Overlapping pair projectors on a graph of six sites and nine bonds

Each site has d states, and Pᵢⱼ projects two sites on the pair state (i,j) = Σₖ|kk⟩/√d. Enclose the lowest eigenvalue E₀ of
  (a) H = −2P₁₂ − 2P₁₃ − 2P₁₄ − 2P₂₅ − P₃₄ − 2P₃₆ − 2P₄₅ − P₄₆ − 2P₅₆, with d = 4
  (b) H = −P₁₂ − 2P₁₃ − P₁₄ − P₂₅ − 3P₃₄ − 3P₃₆ − P₄₅ − 3P₄₆ − 2P₅₆, with d = 5
  (c) H = −2P₁₂ − P₁₃ − P₁₄ − 2P₂₅ − 2P₃₄ − 3P₃₆ − P₄₅ − 2P₄₆ − P₅₆, with d = 3

Bounds, including intermediate ones, are rounded outwards (lower ones down, upper ones up). Percentages come from the rounded numbers as printed.

(a) Giving each term its own lowest eigenvalue, E₀ ≥ −16. Two projectors that share a site obey PP′P = P/d², so their ranges overlap by 1/d. Divide each bond's coupling into weights w for its two ends. Around one site, Σ wP is then at most the top eigenvalue of the Gram matrix with diagonal w and other entries √(ww′)/d. That matrix is diagonal plus rank one, so a number λ, no less than any w, is at least that eigenvalue if Σ w/(dλ − (d − 1)w) ≤ 1. Split −H into the left sides of
  2P₁₂ + (3/2)P₁₃ + (3/2)P₁₄ ≤ 2.56, as 2/4.24 + 1.5/5.74 + 1.5/5.74 ≤ 0.9944
  (1/2)P₁₃ + (1/2)P₃₄ + P₃₆ ≤ 1.13, as 0.5/3.02 + 0.5/3.02 + 1/1.52 ≤ 0.9891
  (1/2)P₁₄ + (1/2)P₃₄ + (1/2)P₄₅ + (1/2)P₄₆ ≤ 0.875, as 0.5/2 + 0.5/2 + 0.5/2 + 0.5/2 = 1
  2P₂₅ + (3/2)P₄₅ + (3/2)P₅₆ ≤ 2.56, as 2/4.24 + 1.5/5.74 + 1.5/5.74 ≤ 0.9944
  P₃₆ + (1/2)P₄₆ + (1/2)P₅₆ ≤ 1.13, as 1/1.52 + 0.5/3.02 + 0.5/3.02 ≤ 0.9891
So E₀ ≥ −8.255.

For an upper bound, take 2a + 2b + c with a = (1,2)(3,6)(4,5), b = (1,4)(2,5)(3,6), c = (1,2)(3,4)(5,6). Two such products, drawn together, form loops, and overlap by d^(loops − pairs). Pᵢⱼ multiplies that by 1 if i and j are an odd number of steps apart on a loop, by 1/d if an even number, and by 1/d² if on different loops. So
  ⟨a|H|a⟩ = −(6 + 10/16) = −53/8
  ⟨a|b⟩ = 1/4, ⟨a|H|b⟩ = −(1/4)(10 + 6/16) = −83/32
  ⟨a|c⟩ = 1/4, ⟨a|H|c⟩ = −(1/4)(9 + 1/4 + 6/16) = −77/32
  ⟨b|H|b⟩ = −(6 + 10/16) = −53/8
  ⟨b|c⟩ = 1/16, ⟨b|H|c⟩ = −(1/16)(13 + 3/4) = −55/64
  ⟨c|H|c⟩ = −(5 + 11/16) = −91/16
and ⟨H⟩ = [4·(−53/8) + 8·(−83/32) + 4·(−77/32) + 4·(−53/8) + 4·(−55/64) − 91/16]/[4 + 8·(1/4) + 4·(1/4) + 4 + 4·(1/16) + 1] = −370/49 ≤ −7.5510.

Hence −8.255 ≤ E₀ ≤ −7.5510, a gap of 11% of the trial energy's depth below the spectrum's mean (at −1). Numerically (uncertified) E₀ ≈ −7.8534, so the lower bound has 57% of the slack.

(b) Term by term, E₀ ≥ −17. Split −H into the left sides of
  P₁₂ + P₂₅ ≤ 1.2, as 1/2 + 1/2 = 1
  2P₁₃ + 2P₃₄ + (3/2)P₃₆ ≤ 2.62, as 2/5.1 + 2/5.1 + 1.5/7.1 ≤ 0.9956
  P₁₄ + P₃₄ + P₄₅ + P₄₆ ≤ 1.6, as 1/4 + 1/4 + 1/4 + 1/4 = 1
  (3/2)P₃₆ + 2P₄₆ + 2P₅₆ ≤ 2.62, as 1.5/7.1 + 2/5.1 + 2/5.1 ≤ 0.9956
So E₀ ≥ −8.04.

For an upper bound, take 3a + 2b + c with a = (1,2)(3,4)(5,6), b = (1,2)(3,6)(4,5), c = (1,2)(3,5)(4,6). So
  ⟨a|H|a⟩ = −(6 + 11/25) = −161/25
  ⟨a|b⟩ = 1/5, ⟨a|H|b⟩ = −(1/5)(10 + 3/5 + 4/25) = −269/125
  ⟨a|c⟩ = 1/5, ⟨a|H|c⟩ = −(1/5)(9 + 4/5 + 4/25) = −249/125
  ⟨b|H|b⟩ = −(5 + 12/25) = −137/25
  ⟨b|c⟩ = 1/5, ⟨b|H|c⟩ = −(1/5)(8 + 5/5 + 4/25) = −229/125
  ⟨c|H|c⟩ = −(4 + 13/25) = −113/25
and ⟨H⟩ = [9·(−161/25) + 12·(−269/125) + 6·(−249/125) + 4·(−137/25) + 4·(−229/125) − 113/25]/[9 + 12·(1/5) + 6·(1/5) + 4 + 4·(1/5) + 1] = −4047/575 ≤ −7.0382.

Hence −8.04 ≤ E₀ ≤ −7.0382, a gap of 16% of the trial energy's depth below the spectrum's mean (at −17/25).

(c) Term by term, E₀ ≥ −15. Split −H into the left sides of
  2P₁₂ + 2P₂₅ ≤ 8/3, as 2/4 + 2/4 = 1
  P₁₃ + P₃₄ + (3/2)P₃₆ ≤ 2, as 1/4 + 1/4 + 1.5/3 = 1
  P₁₄ + P₃₄ + P₄₅ + P₄₆ ≤ 2, as 1/4 + 1/4 + 1/4 + 1/4 = 1
  (3/2)P₃₆ + P₄₆ + P₅₆ ≤ 2, as 1.5/3 + 1/4 + 1/4 = 1
So E₀ ≥ −26/3 ≥ −8.6667.

For an upper bound, take 2a + 2b + c with a = (1,2)(3,6)(4,5), b = (1,4)(2,5)(3,6), c = (1,2)(3,4)(5,6). So
  ⟨a|H|a⟩ = −(6 + 9/9) = −7
  ⟨a|b⟩ = 1/3, ⟨a|H|b⟩ = −(1/3)(9 + 6/9) = −29/9
  ⟨a|c⟩ = 1/3, ⟨a|H|c⟩ = −(1/3)(9 + 2/3 + 4/9) = −91/27
  ⟨b|H|b⟩ = −(6 + 9/9) = −7
  ⟨b|c⟩ = 1/9, ⟨b|H|c⟩ = −(1/9)(12 + 3/3) = −13/9
  ⟨c|H|c⟩ = −(5 + 10/9) = −55/9
and ⟨H⟩ = [4·(−7) + 8·(−29/9) + 4·(−91/27) + 4·(−7) + 4·(−13/9) − 55/9]/[4 + 8·(1/3) + 4·(1/3) + 4 + 4·(1/9) + 1] = −263/33 ≤ −7.9696.

Hence −8.6667 ≤ E₀ ≤ −7.9696, a gap of 11% of the trial energy's depth below the spectrum's mean (at −5/3). Numerically E₀ ≈ −8.3838, so the upper bound has 59% of the slack.